H₄³⁺ as an irregular planar cluster, lowest π state: a lower bound from the local energy, built term by term

An electron moves around these fixed nuclei, with positions (x, y, z) in bohr:
  1: charge 1 at (−3.3, −4.2, 0)
  2: charge 1 at (3.5, −3.6, 0)
  3: charge 1 at (5.1, 3.9, 0)
  4: charge 1 at (−5.3, 3.9, 0)
E is the lowest level that is odd in z. In atomic units, without the constant repulsion between the nuclei, H = −∇²/2 + V, where V is the sum over the nuclei of −(charge)/(distance from the nucleus). The lowest such state is χ = z times a positive function, as it has no nodes beyond those that its symmetry forces. Since ∇²χ = 0, ∇²(χf) = χΔf, where Δf = ∇²f + 2∇χ·∇f/χ.
A variational calculation with many Gaussians gives E ≈ −0.4964 (computed). The task is to prove a lower bound without a basis set.

Terms that are alike share a coefficient, and are written as sums:
  Σ is over all the nuclei
  Σ_A is over nucleus 1
  Σ_B is over nucleus 2
  Σ_C is over nucleus 3
  Σ_D is over nucleus 4
  Σ_K is over the pair (1, 2), 6.8 apart
  Σ_L is over the pair (2, 3), 7.7 apart
  Σ_M is over the pair (1, 4), 8.3 apart
  Σ_N is over the pair (3, 4), 10 apart
  Σ_O is over the pair (2, 4), 12 apart
  Σ_T is over the triple (1, 2, 4)
Inside a sum, a, b and d are the electron's distances from the first, second and third nucleus. So |∇a| = 1 and Δa = 4/a, and c = ∇a·∇b is the cosine of the angle between the directions to the two nuclei. Also r² = x² + y² + z².

The local energy of φ = χ exp(−S) is
  W = Hφ/φ = V + ΔS/2 − |∇S|²/2.
For any state ψ of this symmetry, integration by parts gives ⟨ψ|H − W|ψ⟩ = ∫|∇ψ − ψ∇φ/φ|²/2 ≥ 0, so E ≥ inf W (Barta's inequality). Here S must be finite inside the region. It may have cusps, but no kink across a surface, which would add a delta function to W. W is concave in the coefficients of S, so optimizing them is a convex problem with one constraint for each configuration, and only a few constraints are active. Adding a multiple of f to S changes W at the rate Δf/2 − ∇S·∇f. It can raise the best bound by at most its coefficient times the sum of these rates, weighted by the active constraints' Lagrange multipliers. Limits are for ε → 0⁺. Where W diverges, the constraint is that its leading coefficient is not negative, and the rates are those of that coefficient. The rates use the printed coefficients. Multipliers and optimized values are only computed. The multipliers add up to 1, apart from those where W diverges, and negligible ones are left out. “Proved” means that W ≥ the bound was verified for all configurations by interval arithmetic on boxes, with 1/r as a coordinate far away, and with each pole bounded through its coefficient. Proved bounds are rounded down, and the gaps and their percentages come from the bounds and E as printed.

Start with S = α Σ_A(a) + β Σ_B(a) + γ Σ_C(a) + δ Σ_D(a), a product of orbitals on all the nuclei. W's poles at the nuclei must not be negative, so α ≥ 1/2, β ≥ 1/2, γ ≥ 1/2 and δ ≥ 1/2. But far away all the ∇a are parallel, so |∇S|² tends to at least 4, and the best bound is only −2. S needs each cusp only near its own nucleus.

Each new term comes from a scan of simple ones, with additive constants sized from the variational calculation. Every candidate in turn is added, with all the coefficients roughly optimized, and one is picked by how close its bound comes to the computed E, with a penalty for a long formula. The other candidates shown are sampled afterwards, favouring those that gain, but leaving out any that beat it or nearly tie. Pairs of the candidates shown are tried too, though some may be skipped. A pair is kept only if it looks clearly better than those tried that include the term picked and have no tiny coefficient. The search also tries dropping a term that it added earlier. These tries are reported only when they are adopted.

Round 1. About 310 candidates are tried for a term ηf, including these:
  f = x/(50 + r²), Δf = 8r²x/(50 + r²)³ − 14x/(50 + r²)².
  f = Σ_O(ln(50 + (a − b)²)), Δf = Σ_O(8(a − b)/(a(50 + (a − b)²)) − 8(a − b)/(b(50 + (a − b)²)) + 4(1 − c)/(50 + (a − b)²) + 8(a − b)²(c − 1)/(50 + (a − b)²)²).
  f = 1/Σ(a), for which, with m for the sum, ∇m = Σ((1)∇a), Δm = Σ(4/a) and Δf = 2|∇m|²/m³ − Δm/m².
  f = ln(Σ(exp(−0.25a))), for which, with m for the sum, ∇m = Σ((−0.25 exp(−0.25a))∇a), Δm = Σ((0.0625 − 1/a) exp(−0.25a)) and Δf = Δm/m − |∇m|²/m².
  f = Σ_N((a − b)⁴), Δf = Σ_N(16(a − b)³/a − 16(a − b)³/b + 24(1 − c)(a − b)²).
  f = Σ_O(ab/(a + b)), Δf = Σ_O(4a/(b(a + b)) + 4b/(a(a + b)) + 2c/(a + b) − 2a(3 + c)/(a + b)² − 2b(3 + c)/(a + b)² + 4ab(1 + c)/(a + b)³).
With all the coefficients optimized again:
  f | best η | bound
  x/(50 + r²) | no gain (meaning under about 1% of what is left to gain)
  Σ_O(ln(50 + (a − b)²)) | −5.5 | −0.906
  1/Σ(a) | −120 | −1.536
  ln(Σ(exp(−0.25a))) | −2.6 | −0.511
  Σ_N((a − b)⁴) | −0.00012 | −1.152
  Σ_O(ab/(a + b)) | 1.3 | −0.570
Keep ln(Σ(exp(−0.25a))), so that S = α Σ_A(a) + β Σ_B(a) + γ Σ_C(a) + δ Σ_D(a) + η ln(Σ(exp(−0.25a))).
With η = −2.6, δ = 0.002, γ = 0.02, β = 0.07 and α = 0.07, E ≥ −0.5118 is proved, which leaves a gap of 0.015 to the computed E.
At the optimum, the active constraints are:
  (1) (1.9, −1.8, 3.3), 4.1 from nucleus 2: multiplier 0.75
  (2) (−5.5, −4.6, 0), 2.2 from nucleus 1: multiplier 0.16
  (3) (5.4, −4.3, 0), 2.0 from nucleus 2: multiplier 0.09

Round 2. About 300 candidates are tried for a term ζf, including these:
  f = Σ_B(ln(50 + a²)), Δf = Σ_B(10/(50 + a²) − 4a²/(50 + a²)²).
  f = x²/(50 + r²), Δf = 2/(50 + r²) − 18x²/(50 + r²)² + 8r²x²/(50 + r²)³.
  f = Σ_L((a − b)³), Δf = Σ_L(−12a²/b + 48a + 12b²/a − 48b − 12ac + 12bc).
  f = Σ_K(1/(a + b)), Δf = Σ_K(−4/(a(a + b)²) − 4/(b(a + b)²) + 4(1 + c)/(a + b)³).
  f = x²/(20 + r²), Δf = 2/(20 + r²) − 18x²/(20 + r²)² + 8r²x²/(20 + r²)³.
  f = ln(Σ_A(exp(−0.25a)) + 0.5 Σ_B(exp(−0.25a)) + Σ_C(exp(−0.25a)) + Σ_D(exp(−0.25a))).
One more from the sample is left out, because its weighted sum of rates is unreliable.
With all the coefficients optimized again:
  f | rates at (1), (2), (3) | weighted sum | best ζ | bound
  Σ_B(ln(50 + a²)) | 0.015, −0.070, 0.035 | 0.0032 | 0.37 | −0.5103
  x²/(50 + r²) | 0.0096, −0.058, −0.055 | −0.0070 | −0.11 | −0.5109
  Σ_L((a − b)³) | −18, −1.5, 17 | −12 | −0.00013 | −0.5105
  Σ_K(1/(a + b)) | 0.0015, 0.0054, 0.0047 | 0.0024 | 1.8 | −0.5076
  x²/(20 + r²) | 0.014, −0.072, −0.068 | −0.0071 | no gain
  ln(Σ_A(exp(−0.25a)) + 0.5 Σ_B(exp(−0.25a)) + Σ_C(exp(−0.25a)) + Σ_D(exp(−0.25a))) | 0.0061, −0.0089, 0.0095 | 0.0040 | 2.1 | −0.5086
Keep Σ_K(1/(a + b)), so that S = α Σ_A(a) + β Σ_B(a) + γ Σ_C(a) + δ Σ_D(a) + η ln(Σ(exp(−0.25a))) + ζ Σ_K(1/(a + b)).
With ζ = 1.8, η = −2.62, δ = 0.008, γ = 0.027, β = 0.075 and α = 0.074, E ≥ −0.508 is proved, which leaves a gap of 0.012.
At the optimum, the active constraints are:
  (1) (2, −2, 3.4), 4.0 from nucleus 2: multiplier 0.69
  (2) (−5.8, −4.9, 0), 2.6 from nucleus 1: multiplier 0.13
  (3) (1.3, −2.8, 0), 2.3 from nucleus 2: multiplier 0.09
  (4) (6.1, 6.1, 0), 2.4 from nucleus 3: multiplier 0.07
  (5) (5.7, −4.6, 0), 2.4 from nucleus 2: multiplier 0.02

Round 3. About 300 candidates are tried for a term κf, including these:
  f = Σ_C(1/(20 + a²)), Δf = Σ_C(8a²/(20 + a²)³ − 10/(20 + a²)²).
  f = Σ_N(ln(a² + b²)), Δf = Σ_N(20/(a² + b²) − 4a²/(a² + b²)² − 4b²/(a² + b²)² − 8abc/(a² + b²)²).
  f = ln(Σ_A(exp(−0.25a)) + 0.5 Σ_B(exp(−0.25a)) + Σ_C(exp(−0.25a)) + Σ_D(exp(−0.25a))).
  f = Σ_T(1/(a + b + d)).
  f = Σ_L((a − b)²), Δf = Σ_L(20 − 8a/b − 8b/a − 4c).
  f = x²y²/(50 + r²)³, Δf = 2x²/(50 + r²)³ + 2y²/(50 + r²)³ − 78x²y²/(50 + r²)⁴ + 48r²x²y²/(50 + r²)⁵.
With all the coefficients optimized again:
  f | rates at (1), (2), (3), (4), (5) | weighted sum | best κ | bound
  Σ_C(1/(20 + a²)) | 0.00012, 0.00040, −0.00023, −0.00033, 0.00059 | 0.00010 | 2.6 | −0.5075
  Σ_N(ln(a² + b²)) | 0.0084, −0.070, 0.064, −0.058, −0.077 | −0.0031 | no gain
  ln(Σ_A(exp(−0.25a)) + 0.5 Σ_B(exp(−0.25a)) + Σ_C(exp(−0.25a)) + Σ_D(exp(−0.25a))) | 0.0094, 0.019, −0.098, 0.020, 0.035 | 0.0022 | 1.7 | −0.5058
  Σ_T(1/(a + b + d)) | 0.00026, 0.0020, −0.0057, 0.0014, 0.0020 | 0.000064 | no gain
  Σ_L((a − b)²) | 1.73, −0.355, −3.40, −9.26, −2.17 | 0.15 | no gain
  x²y²/(50 + r²)³ | 0.0000095, −0.00015, 0.000023, −0.00013, −0.00016 | −0.000023 | −100 | −0.5064
Keep ln(Σ_A(exp(−0.25a)) + 0.5 Σ_B(exp(−0.25a)) + Σ_C(exp(−0.25a)) + Σ_D(exp(−0.25a))), so that S = α Σ_A(a) + β Σ_B(a) + γ Σ_C(a) + δ Σ_D(a) + η ln(Σ(exp(−0.25a))) + ζ Σ_K(1/(a + b)) + κ ln(Σ_A(exp(−0.25a)) + 0.5 Σ_B(exp(−0.25a)) + Σ_C(exp(−0.25a)) + Σ_D(exp(−0.25a))).
With κ = 2, ζ = 1.5, η = −4.6, δ = 0.005, γ = 0.068, β = −0.013 and α = 0.124, E ≥ −0.5062 is proved, which leaves a gap of 0.0098.
At the optimum, the active constraints are:
  (1) (0.1, −1.6, 3.4), 5.2 from nucleus 2: multiplier 0.65
  (2) (−4.8, −6.4, 1.1), 2.9 from nucleus 1: multiplier 0.1
  (3) (5.7, −4.2, 0), 2.3 from nucleus 2: multiplier 0.09
  (4) (0.2, −3, 0), 3.4 from nucleus 2: multiplier 0.08
  (5) (7.2, 5.4, 0), 2.6 from nucleus 3: multiplier 0.06
  (6) (−6.3, 5.1, 0), 1.6 from nucleus 4: multiplier 0.02

Round 4. About 300 candidates are tried for a term νf, including these:
  f = Σ_L(ab/(a + b)), Δf = Σ_L(4a/(b(a + b)) + 4b/(a(a + b)) + 2c/(a + b) − 2a(3 + c)/(a + b)² − 2b(3 + c)/(a + b)² + 4ab(1 + c)/(a + b)³).
  f = ln(0.7 Σ_A(exp(−0.6a)) + Σ_B(exp(−0.6a)) + Σ_C(exp(−0.6a)) + Σ_D(exp(−0.6a))).
  f = x²y²/(50 + r²)², Δf = 2x²/(50 + r²)² + 2y²/(50 + r²)² − 52x²y²/(50 + r²)³ + 24r²x²y²/(50 + r²)⁴.
  f = Σ_O(a/(a + b)), Δf = Σ_O(4/(a(a + b)) − 2(3 + c)/(a + b)² − 4a/(b(a + b)²) + 4a(1 + c)/(a + b)³).
  f = Σ_M(ln(a² + b²)), Δf = Σ_M(20/(a² + b²) − 4a²/(a² + b²)² − 4b²/(a² + b²)² − 8abc/(a² + b²)²).
  f = ln(Σ_A(exp(−0.5a)) + Σ_B(exp(−0.5a)) + 2 Σ_C(exp(−0.5a)) + Σ_D(exp(−0.5a))).
  f = Σ_O(ab/(a + b)).
With all the coefficients optimized again:
  f | rates at (1), (2), (3), (4), (5), (6) | weighted sum | best ν | bound
  Σ_L(ab/(a + b)) | 0.00016, −0.25, 0.042, 0.26, −0.074, −0.25 | −0.0098 | no gain
  ln(0.7 Σ_A(exp(−0.6a)) + Σ_B(exp(−0.6a)) + Σ_C(exp(−0.6a)) + Σ_D(exp(−0.6a))) | 0.067, 0.058, −0.080, −0.17, 0.025, −0.29 | 0.024 | 0.030 | −0.5055
  x²y²/(50 + r²)² | 0.00063, −0.018, −0.016, 0.0026, −0.020, −0.022 | −0.0043 | −0.71 | −0.5043
  Σ_O(a/(a + b)) | −0.00277, −0.00244, 0.00816, 0.0256, −0.00285, −0.0275 | 0.000017 | no gain
  Σ_M(ln(a² + b²)) | 0.022, −0.080, −0.092, 0.093, −0.094, −0.093 | −0.0020 | no gain
  ln(Σ_A(exp(−0.5a)) + Σ_B(exp(−0.5a)) + 2 Σ_C(exp(−0.5a)) + Σ_D(exp(−0.5a))) | 0.049, 0.052, −0.044, −0.14, 0.021, −0.23 | 0.019 | 0.087 | −0.5051
  Σ_O(ab/(a + b)) | −0.022, −0.22, 0.073, 0.23, −0.27, 0.35 | −0.021 | −0.074 | −0.5050
Keep x²y²/(50 + r²)², so that S = α Σ_A(a) + β Σ_B(a) + γ Σ_C(a) + δ Σ_D(a) + η ln(Σ(exp(−0.25a))) + ζ Σ_K(1/(a + b)) + κ ln(Σ_A(exp(−0.25a)) + 0.5 Σ_B(exp(−0.25a)) + Σ_C(exp(−0.25a)) + Σ_D(exp(−0.25a))) + νx²y²/(50 + r²)².
With ν = −0.7, κ = 1.3, ζ = 1.5, η = −3.78, δ = 0.019, γ = 0.054, β = 0.034 and α = 0.1073, E ≥ −0.5046 is proved, which leaves a gap of 0.0082.

So far, S = 0.1073 Σ_A(a) + 0.034 Σ_B(a) + 0.054 Σ_C(a) + 0.019 Σ_D(a) − 3.78 ln(Σ(exp(−0.25a))) + 1.5 Σ_K(1/(a + b)) + 1.3 ln(Σ_A(exp(−0.25a)) + 0.5 Σ_B(exp(−0.25a)) + Σ_C(exp(−0.25a)) + Σ_D(exp(−0.25a))) − 0.7x²y²/(50 + r²)²
gives E ≥ −0.5046. The gap is 1.7% of the binding energy, −E.

The search went further. Those steps are left out, as each gained little or was not proved, but they did lead to a better bound. The best one proved is E ≥ −0.5026, which leaves a gap of 0.0062, and comes from
  S = 0.107 Σ_A(a) + 0.074 Σ_B(a) + 0.067 Σ_C(a) + 0.041 Σ_D(a) − 3.27 ln(Σ(exp(−0.25a))) + 1.4 Σ_K(1/(a + b)) + 0.9 ln(Σ_A(exp(−0.25a)) + 0.5 Σ_B(exp(−0.25a)) + Σ_C(exp(−0.25a)) + Σ_D(exp(−0.25a))) − 1.4x²y²/(50 + r²)² − 0.18 Σ_N(ln(a² + b²)) + 2 Σ_B(1/(20 + a²)).